H₄³⁺ as a T: a lower bound from the local energy, built term by term

An electron moves around these fixed nuclei, with positions (x, y, z) in bohr:
  1: charge 1 at (−0.45, 0, 0)
  2: charge 1 at (1.35, 0, 0)
  3: charge 1 at (−0.45, 1.8, 0)
  4: charge 1 at (−0.45, −1.8, 0)
E is the ground-state energy. In atomic units, without the constant repulsion between the nuclei, H = −∇²/2 + V, where V is the sum over the nuclei of −(charge)/(distance from the nucleus). Write Δ for ∇².
A variational calculation with many Gaussians gives E ≈ −2.1956 (computed). The task is to prove a lower bound without a basis set.

Terms that are alike share a coefficient, and are written as sums:
  Σ is over all the nuclei
  Σ_A is over nucleus 1
  Σ_B is over nucleus 2
  Σ_C is over nuclei 3 and 4
  Σ_L is over the pairs (1, 3) and (1, 4), 1.8 apart
  Σ_M is over the pairs (2, 3) and (2, 4), 2.5 apart
Inside a sum, a is the electron's distance from the first nucleus and b from the second. So |∇a| = 1 and Δa = 2/a, and c = ∇a·∇b is the cosine of the angle between the directions to the two nuclei. Also r² = x² + y² + z².

The local energy of φ = exp(−S) is
  W = Hφ/φ = V + ΔS/2 − |∇S|²/2.
For any state ψ, integration by parts gives ⟨ψ|H − W|ψ⟩ = ∫|∇ψ − ψ∇φ/φ|²/2 ≥ 0, so E ≥ inf W (Barta's inequality). Here S must be finite inside the region. It may have cusps, but no kink across a surface, which would add a delta function to W. W is concave in the coefficients of S, so optimizing them is a convex problem with one constraint for each configuration, and only a few constraints are active. Adding a multiple of f to S changes W at the rate Δf/2 − ∇S·∇f. It can raise the best bound by at most its coefficient times the sum of these rates, weighted by the active constraints' Lagrange multipliers. Limits are for ε → 0⁺. Where W diverges, the constraint is that its leading coefficient is not negative, and the rates are those of that coefficient. The rates use the printed coefficients. Multipliers and optimized values are only computed. The multipliers add up to 1, apart from those where W diverges, and negligible ones are left out. “Proved” means that W ≥ the bound was verified for all configurations by interval arithmetic on boxes, with 1/r as a coordinate far away, and with each pole bounded through its coefficient. Proved bounds are rounded down, and the gaps and their percentages come from the bounds and E as printed.

Start with S = α Σ_A(a) + β Σ_B(a) + γ Σ_C(a), a product of orbitals on all the nuclei. W's poles at the nuclei must not be negative, so α ≥ 1, β ≥ 1 and γ ≥ 1. But far away all the ∇a are parallel, so |∇S|² tends to at least 16, and the best bound is only −8. S needs each cusp only near its own nucleus.

Each new term comes from a scan of simple ones, with additive constants sized from the variational calculation. Every candidate in turn is added, with all the coefficients roughly optimized, and one is picked by how close its bound comes to the computed E, with a penalty for a long formula. The other candidates shown are sampled afterwards, favouring those that gain, but leaving out any that beat it or nearly tie. Pairs of the candidates shown are tried too, though some may be skipped. A pair is kept only if it looks clearly better than those tried that include the term picked and have no tiny coefficient. The search also tries dropping a term that it added earlier, or changing any additive constant in it. These tries are reported only when they are adopted.

Round 1. About 230 candidates are tried for a term δf, including these:
  f = Σ_C(a²/(3 + a)), Δf = Σ_C(6/(3 + a) − 6a/(3 + a)² + 2a²/(3 + a)³).
  f = ln(0.5 Σ_A(exp(−a)) + Σ_B(exp(−a)) + Σ_C(exp(−a))).
  f = Σ_L(b/(1 + a)), Δf = Σ_L(2/(b(1 + a)) − 2b/(a(1 + a)²) − 2c/(1 + a)² + 2b/(1 + a)³).
  f = ln(Σ_A(exp(−0.5a)) + Σ_B(exp(−0.5a)) + 0.7 Σ_C(exp(−0.5a))).
  f = ln(2 Σ_A(exp(−a)) + Σ_B(exp(−a)) + Σ_C(exp(−a))).
With all the coefficients optimized again:
  f | best δ | bound
  Σ_C(a²/(3 + a)) | −3.4 | −3.62
  ln(0.5 Σ_A(exp(−a)) + Σ_B(exp(−a)) + Σ_C(exp(−a))) | −1.2 | −2.38
  Σ_L(b/(1 + a)) | −0.72 | −4.02
  ln(Σ_A(exp(−0.5a)) + Σ_B(exp(−0.5a)) + 0.7 Σ_C(exp(−0.5a))) | −4.7 | −2.33
  ln(2 Σ_A(exp(−a)) + Σ_B(exp(−a)) + Σ_C(exp(−a))) | −1.3 | −2.26
Keep ln(2 Σ_A(exp(−a)) + Σ_B(exp(−a)) + Σ_C(exp(−a))), so that S = α Σ_A(a) + β Σ_B(a) + γ Σ_C(a) + δ ln(2 Σ_A(exp(−a)) + Σ_B(exp(−a)) + Σ_C(exp(−a))).
With δ = −1.26, γ = 0.14, β = 0.17 and α = 0.04, E ≥ −2.259 is proved, which leaves a gap of 0.063 to the computed E.
At the optimum, the active constraints are:
  (1) (0.55, 0, 0.68), 1.0 from nucleus 2: multiplier 0.51
  (2) (−1.08, 0, 0), 0.63 from nucleus 1: multiplier 0.42
  (3) (1.6, 0, 0), 0.25 from nucleus 2: multiplier 0.05
  (4) (−0.6, 2, 0), 0.25 from nucleus 3: multiplier 0.02

Round 2. About 200 candidates are tried for a term ηf, including these:
  f = ln(Σ(1/(2 + a))), for which, with m for the sum, ∇m = Σ((−1/(2 + a)²)∇a), Δm = Σ(2/(2 + a)³ − 2/(a(2 + a)²)) and Δf = Δm/m − |∇m|²/m².
  f = ln(Σ(a)), for which, with m for the sum, ∇m = Σ((1)∇a), Δm = Σ(2/a) and Δf = Δm/m − |∇m|²/m².
  f = ln(Σ_A(exp(−0.8a)) + 0.5 Σ_B(exp(−0.8a)) + Σ_C(exp(−0.8a))).
  f = Σ_A(ln(3 + a)), Δf = Σ_A(2/(a(3 + a)) − 1/(3 + a)²).
With all the coefficients optimized again:
  f | rates at (1), (2), (3), (4) | weighted sum | best η | bound
  ln(Σ(1/(2 + a))) | 0.0080, 0.078, −0.22, −0.22 | 0.021 | 0.81 | −2.241
  ln(Σ(a)) | 0.051, −0.17, −0.17, −0.23 | −0.058 | −0.34 | −2.243
  ln(Σ_A(exp(−0.8a)) + 0.5 Σ_B(exp(−0.8a)) + Σ_C(exp(−0.8a))) | 0.088, 0.090, −0.48, −1.1 | 0.037 | 0.61 | −2.245
  Σ_A(ln(3 + a)) | −0.028, 0.016, −0.25, −0.23 | −0.025 | −1.4 | −2.234
Keep Σ_A(ln(3 + a)), so that S = α Σ_A(a) + β Σ_B(a) + γ Σ_C(a) + δ ln(2 Σ_A(exp(−a)) + Σ_B(exp(−a)) + Σ_C(exp(−a))) + η Σ_A(ln(3 + a)).
With η = −1.4, δ = −1.36, γ = 0.084, β = 0.165 and α = 0.378, E ≥ −2.235 is proved, which leaves a gap of 0.039.
At the optimum, the active constraints are:
  (1) (0.54, 0.27, 0.83), 1.2 from nucleus 2: multiplier 0.68
  (2) (−0.74, 0.79, 0), 0.84 from nucleus 1: multiplier 0.21
  (3) (−0.68, 2.14, 0), 0.41 from nucleus 3: multiplier 0.11
  (4) (ε − 0.45, 0, 0), on nucleus 1: εW → α − 0.801δ + 0.333η − 1 (to three digits), multiplier 0.2

Round 3. About 190 candidates are tried for a term ζf, including these:
  f = Σ_B(1/(0.3 + a²)), Δf = Σ_B(8a²/(0.3 + a²)³ − 6/(0.3 + a²)²).
  f = Σ_A(ln(0.3 + a)), Δf = Σ_A(2/(a(0.3 + a)) − 1/(0.3 + a)²).
  f = y²/√(0.3 + r²), Δf = −7y²/((0.3 + r²)√(0.3 + r²)) + 3r²y²/((0.3 + r²)²√(0.3 + r²)) + 2/√(0.3 + r²).
  f = x/√(3 + r²), Δf = 3r²x/((3 + r²)²√(3 + r²)) − 5x/((3 + r²)√(3 + r²)).
  f = Σ_B(a²/(1 + a)), Δf = Σ_B(6/(1 + a) − 6a/(1 + a)² + 2a²/(1 + a)³).
  f = ln(Σ_A(exp(−1.2a)) + Σ_B(exp(−1.2a)) + 2 Σ_C(exp(−1.2a))).
  f = ln(2 Σ_A(exp(−2a)) + Σ_B(exp(−2a)) + Σ_C(exp(−2a))).
With all the coefficients optimized again:
  f | rates at (1), (2), (3), (4) | weighted sum | best ζ | bound
  Σ_B(1/(0.3 + a²)) | 0.51, 0.17, 0.13, 0 | 0.40 | 0.014 | −2.230
  Σ_A(ln(0.3 + a)) | −0.33, −0.079, −0.56, 3.3 | 0.36 | 0.012 | −2.232
  y²/√(0.3 + r²) | 0.69, −0.47, −1.8, 0 | 0.17 | no gain (meaning under about 1% of what is left to gain)
  x/√(3 + r²) | −0.26, 0.43, 0.21, 0 | −0.063 | −0.070 | −2.231
  Σ_B(a²/(1 + a)) | 0.357, −0.349, −1.23, 0 | 0.034 | 0.099 | −2.231
  ln(Σ_A(exp(−1.2a)) + Σ_B(exp(−1.2a)) + 2 Σ_C(exp(−1.2a))) | 0.45, −0.30, −0.62, −0.76 | 0.023 | no gain
  ln(2 Σ_A(exp(−2a)) + Σ_B(exp(−2a)) + Σ_C(exp(−2a))) | 1.1, 0.18, −1.1, −1.9 | 0.28 | 0.040 | −2.227
Keep ln(2 Σ_A(exp(−2a)) + Σ_B(exp(−2a)) + Σ_C(exp(−2a))), so that S = α Σ_A(a) + β Σ_B(a) + γ Σ_C(a) + δ ln(2 Σ_A(exp(−a)) + Σ_B(exp(−a)) + Σ_C(exp(−a))) + η Σ_A(ln(3 + a)) + ζ ln(2 Σ_A(exp(−2a)) + Σ_B(exp(−2a)) + Σ_C(exp(−2a))).
With ζ = 0.04, η = −1.5, δ = −1.49, γ = 0.067, β = 0.15 and α = 0.384, E ≥ −2.229 is proved, which leaves a gap of 0.033.
At the optimum, the active constraints are:
  (1) (0.03, 0.58, 0.56), 0.94 from nucleus 1: multiplier 0.46
  (2) (1.2, 0, 0.9), 0.91 from nucleus 2: multiplier 0.33
  (3) (−0.76, 0.57, 0), 0.65 from nucleus 1: multiplier 0.12
  (4) (−0.7, 2.1, 0), 0.39 from nucleus 3: multiplier 0.09
  (5) (ε − 0.45, 0, 0), on nucleus 1: εW → α − 0.801δ + 0.333η − 1.92ζ − 1 (to three digits), multiplier 0.15

Round 4. About 180 candidates are tried for a term κf, including these:
  f = Σ_L(b/(1 + a)).
  f = Σ_L(b/(0.3 + a)), Δf = Σ_L(2/(b(0.3 + a)) − 2b/(a(0.3 + a)²) − 2c/(0.3 + a)² + 2b/(0.3 + a)³).
  f = z²/(3 + r²), Δf = 2/(3 + r²) − 14z²/(3 + r²)² + 8r²z²/(3 + r²)³.
  f = Σ_M(1/(3 + ab)), Δf = Σ_M(−2a/(b(3 + ab)²) − 2b/(a(3 + ab)²) − 2c/(3 + ab)² + 2a²/(3 + ab)³ + 2b²/(3 + ab)³ + 4abc/(3 + ab)³).
  f = Σ_M(ln(0.3 + (a − b)²)), Δf = Σ_M(4(a − b)/(a(0.3 + (a − b)²)) − 4(a − b)/(b(0.3 + (a − b)²)) + 4(1 − c)/(0.3 + (a − b)²) + 8(a − b)²(c − 1)/(0.3 + (a − b)²)²).
  f = Σ_M(ab/(a + b)), Δf = Σ_M(2a/(b(a + b)) + 2b/(a(a + b)) + 2c/(a + b) − 2a(2 + c)/(a + b)² − 2b(2 + c)/(a + b)² + 4ab(1 + c)/(a + b)³).
  f = Σ_B(a²/(1 + a)).
With all the coefficients optimized again:
  f | rates at (1), (2), (3), (4), (5) | weighted sum | best κ | bound
  Σ_L(b/(1 + a)) | 0.43, 0.12, 0.56, 0.31, −3.6 | −0.21 | −0.0022 | −2.227
  Σ_L(b/(0.3 + a)) | 1.6, 0.46, 2.8, 0.63, −40 | −4.7 | −0.00019 | −2.227
  z²/(3 + r²) | −0.083, −0.27, 0.26, 0.13, 0 | −0.084 | −0.0061 | −2.227
  Σ_M(1/(3 + ab)) | −0.0096, 0.12, 0.018, 0.032, 0 | 0.040 | 0.17 | −2.222
  Σ_M(ln(0.3 + (a − b)²)) | 6.4, −1.8, −0.85, −1.8, 0 | 2.1 | no gain
  Σ_M(ab/(a + b)) | 0.035, −0.34, 0.00027, −0.21, 0 | −0.11 | −0.040 | −2.226
  Σ_B(a²/(1 + a)) | 0.37, 0.16, −0.41, −1.2, 0 | 0.066 | 0.093 | −2.223
Keep Σ_M(1/(3 + ab)), so that S = α Σ_A(a) + β Σ_B(a) + γ Σ_C(a) + δ ln(2 Σ_A(exp(−a)) + Σ_B(exp(−a)) + Σ_C(exp(−a))) + η Σ_A(ln(3 + a)) + ζ ln(2 Σ_A(exp(−2a)) + Σ_B(exp(−2a)) + Σ_C(exp(−2a))) + κ Σ_M(1/(3 + ab)).
With κ = 0.17, ζ = 0.05, η = −1.43, δ = −1.53, γ = 0.084, β = 0.1617 and α = 0.347, E ≥ −2.223 is proved, which leaves a gap of 0.027.

So far, S = 0.347 Σ_A(a) + 0.1617 Σ_B(a) + 0.084 Σ_C(a) − 1.53 ln(2 Σ_A(exp(−a)) + Σ_B(exp(−a)) + Σ_C(exp(−a))) − 1.43 Σ_A(ln(3 + a)) + 0.05 ln(2 Σ_A(exp(−2a)) + Σ_B(exp(−2a)) + Σ_C(exp(−2a))) + 0.17 Σ_M(1/(3 + ab))
gives E ≥ −2.223. The gap is 1.2% of the binding energy, −E.

The search went further. Those steps are left out, as each gained little or was not proved, but they did lead to a better bound. The best one proved is E ≥ −2.22, which leaves a gap of 0.024, and comes from
  S = 0.292 Σ_A(a) + 0.165 Σ_B(a) + 0.095 Σ_C(a) − 1.632 ln(2 Σ_A(exp(−a)) + Σ_B(exp(−a)) + Σ_C(exp(−a))) − 1.37 Σ_A(ln(3 + a)) + 0.05 ln(2 Σ_A(exp(−2a)) + Σ_B(exp(−2a)) + Σ_C(exp(−2a))) + 0.2 Σ_M(1/(3 + ab)) + 0.06 ln(Σ_A(exp(−1.2a)) + Σ_B(exp(−1.2a)) + 2 Σ_C(exp(−1.2a))).